Cluster expansion of a lattice gas on the square-octagon lattice: how to share the energy among clusters

The infinite square-octagon lattice consists of the integer points (x, y) with exactly one coordinate divisible by 3, with metric R² = x² + y². Each site has an occupation n = 0 or 1, and H = Σ V nᵢnⱼ + Σ W nᵢnⱼnₖ − Σ μ nᵢ, counting each pair once, with couplings labelled by symmetry class. W acts on every image of the triangle (1,0), (2,0), (0,1) (2 per site).

class | R² | example | pairs per site
1 | 1 | (1,0) to (2,0) | 1/2
2 | 2 | (1,0) to (0,1) | 1
3 | 4 | (−1,0) to (1,0) | 1/2

Bound the ground-state energy per site, E₀, for (V₁, V₂, V₃, W, μ) = (4, 1, 1, −1, 1), (3, −2, 1, 1, 3) and (−4, 1, 1, 1, 2).

With spatial averages θ = ⟨n⟩, P = ⟨nᵢnⱼ⟩ and T = ⟨nᵢnⱼnₖ⟩, the energy per site is E = (1/2)V₁P₁ + V₂P₂ + (1/2)V₃P₃ + 2WT − μθ. If a cluster's energy ε averages to E over its symmetry images, then E₀ ≥ min ε. Equal shares divide each coefficient by the number of such terms in the cluster. Optimized shares, from a linear program, move weight between terms that are congruent under the lattice's symmetries. Consistent marginals also allow differences of congruent products that are not in H, which average to zero too. Every bound is checked exactly on all states. The clusters need not be nested, and a site's letter also stands for its value.

sites | cluster | terms in θ, P₁, P₂, P₃, T | states up to symmetry
4 | a (0,−1), b (1,0), c (2,0), d (0,1) | 4, 1, 2, 1, 2 | 12
6 | a (0,−1), b (−2,0), c (−1,0), d (1,0), e (2,0), f (0,1) | 6, 2, 4, 2, 4 | 30
8 | a (0,−2), b (0,−1), c (−2,0), d (−1,0), e (1,0), f (2,0), g (0,1), k (0,2) | 8, 4, 4, 2, 8 | 55
10 | a (0,−1), b (3,−1), c (−2,0), d (−1,0), e (1,0), f (2,0), g (4,0), k (5,0), l (0,1), m (3,1) | 10, 3, 8, 4, 8 | 336
12 | a (0,−2), b (3,−2), c (0,−1), d (3,−1), e (−1,0), f (1,0), g (2,0), k (4,0), l (0,1), m (3,1), o (0,2), p (3,2) | 12, 5, 8, 4, 12 | 1120

The 6-site cluster can be checked by hand. The table below lists its states up to symmetry, with their sums of the terms in θ, P₁, P₂, P₃, T, and their energies.
For (4, 1, 1, −1, 1), equal shares for (θ, P₁, P₂, P₃, T) are (−1/6, 1, 1/4, 1/4, −1/2), which gives ε₁ ≥ −1/2. Adding −(1/12)(a + f) + (1/6)(b + e) − (1/12)(c + d), which averages to 0, gives ε₁′ ≥ −1/4.
For (3, −2, 1, 1, 3), equal shares are (−1/2, 3/4, −1/2, 1/4, 1/2), which gives ε₂ ≥ −7/2. Adding (5/8)(a + f) − (5/8)(b + e), which averages to 0, gives ε₂′ ≥ −9/4.
For (−4, 1, 1, 1, 2), equal shares are (−1/3, −1, 1/4, 1/4, 1/2), which gives ε₃ ≥ −37/12. Adding −(1/3)(a + f) + (1/3)(b + e) + (2/3)cd − (2/3)af, which averages to 0, gives ε₃′ ≥ −7/4.

abcdef | sums of its terms | 12ε₁ | 4ε₁′ | 4ε₂ | 8ε₂′ | 12ε₃ | 12ε₃′
000000 | 0, 0, 0, 0, 0 | 0 | 0 | 0 | 0 | 0 | 0
000001 | 1, 0, 0, 0, 0 | −2 | −1 | −2 | 1 | −4 | −8
000010 | 1, 0, 0, 0, 0 | −2 | 0 | −2 | −9 | −4 | 0
000011 | 2, 0, 0, 0, 0 | −4 | −1 | −4 | −8 | −8 | −8
000100 | 1, 0, 0, 0, 0 | −2 | −1 | −2 | −4 | −4 | −4
000101 | 2, 0, 1, 0, 0 | −1 | −1 | −6 | −7 | −5 | −9
000110 | 2, 1, 0, 0, 0 | 8 | 3 | −1 | −7 | −20 | −16
000111 | 3, 1, 1, 0, 1 | 3 | 1 | −3 | −6 | −15 | −15
001010 | 2, 0, 0, 0, 0 | −4 | −1 | −4 | −13 | −8 | −4
001011 | 3, 0, 1, 0, 0 | −3 | −1 | −8 | −16 | −9 | −9
001100 | 2, 0, 0, 1, 0 | −1 | −1 | −3 | −6 | −5 | 3
001101 | 3, 0, 2, 1, 0 | 3 | 0 | −9 | −13 | −3 | 1
001110 | 3, 1, 0, 1, 0 | 9 | 3 | −2 | −9 | −21 | −9
001111 | 4, 1, 2, 1, 1 | 7 | 2 | −6 | −12 | −13 | −5
010010 | 2, 0, 0, 0, 0 | −4 | 0 | −4 | −18 | −8 | 0
010011 | 3, 0, 0, 0, 0 | −6 | −1 | −6 | −17 | −12 | −8
010110 | 3, 1, 0, 0, 0 | 6 | 3 | −3 | −16 | −24 | −16
010111 | 4, 1, 1, 0, 1 | 1 | 1 | −5 | −15 | −19 | −15
011110 | 4, 2, 0, 1, 0 | 19 | 7 | −1 | −12 | −37 | −21
011111 | 5, 2, 2, 1, 2 | 11 | 4 | −3 | −11 | −23 | −11
100001 | 2, 0, 0, 1, 0 | −1 | −1 | −3 | 4 | −5 | −21
100011 | 3, 0, 0, 1, 0 | −3 | −1 | −5 | −5 | −9 | −21
100101 | 3, 0, 2, 1, 0 | 3 | 0 | −9 | −8 | −3 | −19
100111 | 4, 1, 2, 1, 2 | 1 | 0 | −4 | −3 | −7 | −19
101011 | 4, 0, 2, 1, 0 | 1 | 0 | −11 | −17 | −7 | −19
101101 | 4, 0, 4, 2, 0 | 10 | 2 | −14 | −18 | 2 | −6
101111 | 5, 1, 4, 2, 2 | 8 | 2 | −9 | −13 | −2 | −6
110011 | 4, 0, 0, 1, 0 | −5 | −1 | −7 | −14 | −13 | −21
110111 | 5, 1, 2, 1, 2 | −1 | 0 | −6 | −12 | −11 | −19
111111 | 6, 2, 4, 2, 4 | 6 | 2 | −4 | −8 | −6 | −6

For (4, 1, 1, −1, 1), take particles only where y ≡ 2 mod 3 (4-site cell). Its moments (θ, P₁, P₂, P₃, T) are (1/4, 0, 0, 0, 0), so E₀ ≤ −1/4. The table gives a lowest state of each cluster under equal shares, and its lower bounds. Gaps, in brackets, are relative to the ordering energy (a uniformly random configuration’s energy minus this one’s), 1/8 + 1/4 = 3/8. Consistent marginals gain nothing over optimized shares on these clusters.

sites | lowest state | equal | optimized
4 | 0011 | −1/2 (67%) | −1/3 (22%)
6 | 010011 | −1/2 (67%) | −1/4
8 | 01100101 | −1/2 (67%) | −1/4
10 | 0010000111 | −2/5 (40%) | −1/4
12 | 110001010011 | −1/2 (67%) | −1/4

So E₀ = −1/4. On 4 sites equal shares pick 0011, which, averaged over the cluster's symmetries, gives ⟨c⟩ = 1 but ⟨a⟩ = 1/2, although these are congruent.

For (3, −2, 1, 1, 3), take particles only where x + y ≡ 0 mod 2 (8-site cell). Its moments are (1/2, 0, 1/2, 1/2, 0), so E₀ ≤ −9/4. Gaps, in brackets, are relative to the ordering energy, −5/4 + 9/4 = 1. Consistent marginals gain nothing over optimized shares on these clusters.

sites | lowest state | equal | optimized
4 | 1101 | −15/4 (150%) | −9/4
6 | 101101 | −7/2 (125%) | −9/4
8 | 01011010 | −3 (75%) | −9/4
10 | 1101011011 | −129/40 (98%) | −9/4
12 | 001110111100 | −23/8 (63%) | −9/4

So E₀ = −9/4.

For (−4, 1, 1, 1, 2), take particles only where x ≡ 0 mod 3 (4-site cell). Its moments are (1/2, 1/2, 0, 1/2, 0), so E₀ ≤ −7/4. Gaps, in brackets, are relative to the ordering energy, −7/8 + 7/4 = 7/8. Consistent marginals gain nothing over optimized shares on these clusters.

sites | lowest state | equal | optimized
4 | 0110 | −3 (143%) | −7/4
6 | 011110 | −37/12 (152%) | −7/4
8 | 10111101 | −9/4 (57%) | −7/4
10 | 0011111100 | −59/20 (137%) | −7/4
12 | 111100001111 | −161/60 (107%) | −7/4

So E₀ = −7/4. On 4 sites equal shares pick 0110, which gives ⟨b⟩ = 1 but ⟨a⟩ = 0.

The linear programs for the two largest clusters took 0.1 s on 10 sites and 0.4 s on 12 sites.